Choosing moments to bound the energy of the trivinylmethyl radical in the Hubbard model

The molecule is C₇H₉, with the SMILES [CH2]C=C(C=C)C=C. Its seven carbons, numbered in that order, have one π orbital each, and the six bonds are 1–2–3–4–5, 6–7 and 3–6. The Hamiltonian is H = −t Σ hᵢⱼ + U Σ nᵢ↑nᵢ↓, where hᵢⱼ = Σσ (c†ᵢσ cⱼσ + h.c.) hops along a bond. Here t = 1 and U = 4, so energies are in units of t.

E₀ is the lowest energy of this finite lattice model with seven π electrons. Which of 11 families of constraints raise a lower bound on it most cheaply?

Bounds are rounded outwards (lower ones down, upper ones up, after a tiny safety margin that can shift even round values), and in the table of candidates, shares between 1.5% and 2% are rounded down. Unless stated otherwise, gaps and percentages come from the printed numbers.

The Hückel levels are ±2, ±1 (twice) and 0, so seven free electrons leave an open shell, with one in the orbital at 0, at a total of −8.00. With the interaction, the best determinant found gives E₀ ≤ −2.8162, and a Lanczos vector of spin 1/2 over 1225 determinants gives E₀ ≤ −3.5725. Their difference, 0.7563, serves as the correlation energy.

A ground state chosen with total Sᶻ = ½ makes the matrix ⟨A†B⟩ positive semidefinite for A, B in any list of operators, and has ⟨A†(Σnᵢ − 7)⟩ = ⟨A†(Sᶻ − ½)⟩ = 0, so the least ⟨H⟩ under these conditions is a lower bound. The first list has 1, cᵢσ, nᵢ, nᵢ↑nᵢ↓, cᵢ↑cᵢ↓, the spins Sᵢ and their adjoints. Operators that lead to an impossible sector are set to annihilate the state. Averaging over particle–hole conjugation and the six permutations of the atoms that preserve H leaves 52 unknown moments, and the bound is −8.0001, which up to rounding is no better than dropping the interaction. No state has the optimal moments found. They make atom 2 empty, single and double with probabilities p₀ = 0.000, p₁ = 1.000 and p₂ = 0.000, for which Cauchy–Schwarz limits √(⟨h₁₂⟩² + ⟨h₂₃⟩²) to √(8p₁)(√p₀ + √p₂) = 0.00, yet they have √(1.667² + 1.000²) = 1.94.

At atom 3 the equations of motion are
  [c₃↑, H] = −c₂↑ − c₄↑ − c₆↑ + 4n₃↓c₃↑,
  [n₃↓c₃↑, H] = 4n₃↓c₃↑ − (n₃↓c₂↑ − S⁻₃c₂↓ + c†₂↓c₃↑c₃↓) − (n₃↓c₄↑ − S⁻₃c₄↓ + c†₄↓c₃↑c₃↓) − (n₃↓c₆↑ − S⁻₃c₆↓ + c†₆↓c₃↑c₃↓).
They suggest some of these 11 candidates, each taken together with adjoints, spin-rotated images and i ↔ j:
- Hubbard operators: nᵢ↓cᵢ↑ on the 7 atoms
- bond hops: c†ᵢσ cⱼσ′ on the 6 bonds
- bond pairs: cᵢσ cⱼσ′ on the 6 bonds
- spin-dressed electrons: Sᶻᵢcⱼ↑ + S⁻ᵢcⱼ↓ on the 6 bonds
- charge-dressed electrons: nᵢcⱼ↑ on the 6 bonds
- exchange operators: Sᵢ·Sⱼ on the 6 bonds
- distant spin dressings: Sᶻᵢcₖ↑ + S⁻ᵢcₖ↓ on the 6 pairs i, k two bonds apart
- distant pairs: cᵢσ cₖσ′ on the 6 pairs i, k two bonds apart
- two-site density matrices: ρ ⪰ 0 on the 6 bonds
- four-site density matrices: ρ ⪰ 0 on the 7 connected sets of four
- stationarity conditions: ⟨[H, A†B]⟩ = 0, true of any eigenstate, for A and B of the form cᵢ↑ or nᵢ↓cᵢ↑

Each round tries every candidate left. The table gives the share of the remaining gap that it closes, and in brackets the moments that it adds. Of those that close at least 2% and a third of the round's largest share, the best per added moment is kept. A row ends when its family is kept. We stop after six rounds. Figures for sets whose bounds aren't printed use unrounded values.

candidate | round 1 | round 2 | round 3 | round 4 | round 5 | round 6
Hubbard operators | 91% (16) | 78% (10)
bond hops | 91% (48) | 80% (44) | 25% (44) | 22% (36) | 1.9% (29) | 1.5% (24)
bond pairs | 69% (22) | 42% (18) | 1% (18) | 0.2% (16) | 0% (16) | 0% (14)
spin-dressed electrons | 0% (34) | 40% (28) | 65% (40)
charge-dressed electrons | 72% (31) | 37% (25) | 25% (37) | 20% (50) | 24% (62)
exchange operators | 0% (16) | 0% (16) | 0% (16) | 0% (16) | 0.1% (13) | 0% (13)
distant spin dressings | 0% (28) | 24% (28) | 25% (34) | 46% (55)
distant pairs | 4% (20) | 7% (20) | 0% (17) | 8% (17) | 0% (15) | 0% (15)
two-site density matrices | 62% (6)
four-site density matrices | 99% (1438) | 98% (1432) | 93% (1424) | 83% (1391) | 70% (1353) | 70% (1308)
stationarity conditions | 0% (18) | 1% (16) | 5% (12) | 4% (12) | 2% (12) | 2% (12)

round | added | moments | largest block | seconds for the kept set | E₀ ≥ | gap/correlation energy
1 | two-site density matrices | 58 | 10 | 0.1 | −5.2647 | 224%
2 | Hubbard operators | 68 | 10 | 0.1 | −3.9482 | 50%
3 | spin-dressed electrons | 108 | 18 | 0.2 | −3.7045 | 17%
4 | distant spin dressings | 163 | 25 | 0.3 | −3.6435 | 9.4%
5 | charge-dressed electrons | 225 | 33 | 0.3 | −3.6263 | 7.1%
6 | four-site density matrices | 1533 | 36 | 38 | −3.5885 | 2.1%

The spin-dressed electrons work together with the two-site density matrices: they raise the bound by under 0.001 in round 1, but by 0.671 in round 2. Once the Hubbard operators are in, the gain from four-site density matrices falls from 1.666 to 0.350. Leaving one family out of the final set multiplies its gap by 1.00 (two-site density matrices), 1.52 (Hubbard operators), 1.58 (spin-dressed electrons), 1.10 (distant spin dressings), 1.33 (charge-dressed electrons) and 3.4 (four-site density matrices).

Here are some uncertified moments of the optima found, beside the symmetry-averaged trial state's. Some spin correlations are left out.

moment | round 1 | round 2 | round 6 | trial state
⟨n₁↑n₁↓⟩ | 0.067 | 0.059 | 0.068 | 0.069
⟨n₂↑n₂↓⟩ | 0.067 | 0.093 | 0.100 | 0.100
⟨n₃↑n₃↓⟩ | 0.050 | 0.117 | 0.113 | 0.112
⟨h₁₂⟩ | 1.210 | 1.157 | 1.215 | 1.226
⟨h₂₃⟩ | 1.150 | 0.921 | 0.805 | 0.789
⟨S₁·S₂⟩ | – | – | −0.489 | −0.495
⟨S₂·S₃⟩ | – | – | −0.222 | −0.213

With the multipliers checked in interval arithmetic, the families kept give −3.5885 ≤ E₀ ≤ −3.5725. For other values of U, here is the bracket with the first list and Hubbard operators, and the share of it that one more family closes.

U | 1 | 2 | 8 | 16
E₀ ≤ | −6.464 | −5.235 | −2.044 | −1.065
E₀ ≥ | −6.537 | −5.448 | −2.466 | −1.344
bond hops | 16% | 26% | 14% | 7%
bond pairs | 0% | 0% | 0.2% | 0.4%
spin-dressed electrons | 65% | 67% | 66% | 66%
charge-dressed electrons | 54% | 44% | 21% | 15%
exchange operators | 0% | 0% | 0% | 0%
distant spin dressings | 36% | 34% | 21% | 10%
distant pairs | 0% | 0% | 0% | 0%
two-site density matrices | 1% | 5% | 6% | 2%
four-site density matrices | 74% | 85% | 97% | 98%
stationarity conditions | 1% | 1% | 1% | 2%